Ground-state bootstrap of coupled anharmonic modes

On the whole of ℝ², with ħ = 1, H = ½(p_x² + p_y²) + V and
  V = 0.5x² + 0.25x⁴ − y² + 0.5y⁴ − 0.5xy − 0.5xy³.
Bound the ground energy E₀ on both sides.

Bounds, including derived ones, are rounded outwards (lower ones down, upper ones up). Widths and growth factors come from the printed numbers, and keep two significant digits.

The ground state is invariant under (x, y) → (−x, −y). The partial derivatives of V are
  V_x = x³ − 0.5y³ + x − 0.5y
  V_y = −1.5xy² + 2y³ − 0.5x − 2y
Stationarity, ⟨[H, O]⟩ = 0, gives
  O = xp_x: ⟨p_x²⟩ = ⟨x⁴⟩ − 0.5⟨xy³⟩ + ⟨x²⟩ − 0.5⟨xy⟩
  O = yp_y: ⟨p_y²⟩ = −1.5⟨xy³⟩ + 2⟨y⁴⟩ − 0.5⟨xy⟩ − 2⟨y²⟩
  O = xp_y − yp_x: −⟨x³y⟩ − 1.5⟨x²y²⟩ + 2⟨xy³⟩ + 0.5⟨y⁴⟩ − 0.5⟨x²⟩ − 3⟨xy⟩ + 0.5⟨y²⟩ = 0
So E₀ = ⟨ε⟩, with ε = 0.75x⁴ − 1.5xy³ + 1.5y⁴ + x² − xy − 2y².

Every state has ⟨O†O⟩ ≥ 0, and the ground state also has ⟨O†[H, O]⟩ ≥ 0, as O cannot lower its energy. For O = ∂_x + W, with a polynomial W, these are ⟨P⟩ ≥ 0 and ⟨N⟩ ≥ 0, where
  P = xV_x + W² − W_x, N = ½V_xx − 2WV_x + 0.5|∇W|², and likewise in the other variables.

From below:
  O = ∂_x + 1.1x − 0.7y: P₁ = x⁴ − 0.5xy³ + 2.21x² − 2.04xy + 0.49y² − 1.1
  O = ∂_y − 0.7x + 0.7y: P₂ = −1.5xy³ + 2y⁴ + 0.49x² − 1.48xy − 1.51y² − 0.7
  ε − 0.5P₁ − 0.5P₂ = 0.25x⁴ − 0.5xy³ + 0.5y⁴ − 0.35x² + 0.76xy − 1.49y² + 0.9
This equals −0.67 + vᵀGv, where the positive pivots of G's Gaussian elimination show that it is a sum of squares:
  v = (y², xy, x², 1), G = [0.5, −0.25, −0.08, −0.745; −0.25, 0.16, 0, 0.38; −0.08, 0, 0.25, −0.175; −0.745, 0.38, −0.175, 1.57], pivots ≈ 0.50, 0.035, 0.19, 0.032
Hence E₀ ≥ −0.67.

From above:
  O = ∂_x + 2.08x − 0.129y: N₃ = −4.16x⁴ + 0.258x³y + 2.08xy³ − 0.129y⁴ − 2.66x² + 2.338xy − 0.129y² + 2.6715205
  O = ∂_y − 0.129x + 1.81y: N₄ = −0.387x²y² + 5.946xy³ − 7.24y⁴ − 0.129x² − 0.206xy + 10.24y² + 0.6463705
  −ε − 0.25N₃ − 0.23N₄ = 0.29x⁴ − 0.0645x³y + 0.08901x²y² − 0.38758xy³ + 0.19745y⁴ − 0.30533x² + 0.46288xy − 0.32295y² − 0.81654534
This equals −1.17 + vᵀGv:
  v = (y², xy, x², 1), G = [0.19745, −0.19379, −0.073, −0.161475; −0.19379, 0.23501, −0.03225, 0.23144; −0.073, −0.03225, 0.29, −0.152665; −0.161475, 0.23144, −0.152665, 0.35345466], pivots ≈ 0.20, 0.045, 0.022, 0.018
Hence E₀ ≤ 1.17.

Give weight 1 to x and y and weight 2 to each momentum. Both conditions, for all O up to a total weight, and stationarity, for products of two such O, form a semidefinite program in the moments. Its least and greatest ⟨H⟩ bound E₀, and its duals are checked exactly. The width between the bounds is relative to the zero-point energy, E₀ − min V ≈ 1.91.

constraints | free moments | lower | upper | width | seconds
⟨V⟩ with position moments only | 8 | −1.4658 | none | — | 0.02
weight 2, without ⟨O†[H, O]⟩ ≥ 0 | 7 | −0.60 | none | — | 0.02
weight 2 (8 operators) | 7 | −0.60 | 0.85 | 0.76 | 0.03
weight 3 (16 operators) | 15 | 0.392 | 0.64 | 0.13 | 0.05
weight 4 (30 operators) | 24 | 0.43853 | 0.503 | 0.034 | 0.1
weight 5 (50 operators) | 39 | 0.439429 | 0.43984 | 2.2×10⁻⁴ | 0.5
weight 6 (80 operators) | 55 | 0.43944409 | 0.43944530 | 6.3×10⁻⁷ | 2
weight 7 (120 operators) | 79 | 0.43944442 | 0.43944444 | 1.0×10⁻⁸ | 10

Trial states give E₀ ≤ 0.69 (Hartree product) and E₀ ≤ 0.43944444 (44 oscillator states a variable). The bootstrap's upper bound passes the first at weight 3.

With constraints left out at weight 5, each bound's distance from the opposite end of the best interval, [0.43944442, 0.43944444], grows by the factor in brackets:

restriction | lower | upper
momenta appear in no product | 0.377 (×4000) | 0.69 (×630)
no product of two momenta | 0.43855 (×58) | 0.498 (×150)
no O above weight 2 mixes variables | 0.427 (×810) | 0.522 (×210)
⟨O†[H, O]⟩ ≥ 0 only to weight 4, stationarity kept | 0.43853 (×59) | 0.503 (×160)
no O of weight 5 acts on x | 0.43920 (×16) | 0.467 (×70)

The same constraints bound other means. The further columns are uncertified.

mean of | certified at weight 5 | a loose optimum at weight 2, without ⟨O†[H, O]⟩ ≥ 0 | Hartree product state
x² | [0.66150, 0.66206] | 1.477 | 0.46
y² | [1.1571, 1.1584] | 2.49 | 0.84
xy | [0.59848, 0.59940] | 1.61 | 0.21
x⁴ | [1.0774, 1.0789] | 2.203 | 0.56
p_x² | [0.73850, 0.73880] | 0.57 | 0.76

The loose optimum has ⟨x⁴⟩/⟨x²⟩² = 1.01, while the true ratio is in [2.458, 2.466]. The covariance of x and y is in [0.59848, 0.59940], so they are correlated. O = 0.77x + y − 0.04x³ + 0.04x²y − 0.15xy² has zero mean, ⟨O[H, O]⟩ ≤ 0.5607 and ⟨O²⟩ ≥ 1.8679, so E₁ − E₀ ≤ 0.301 (diagonalization gives 0.283).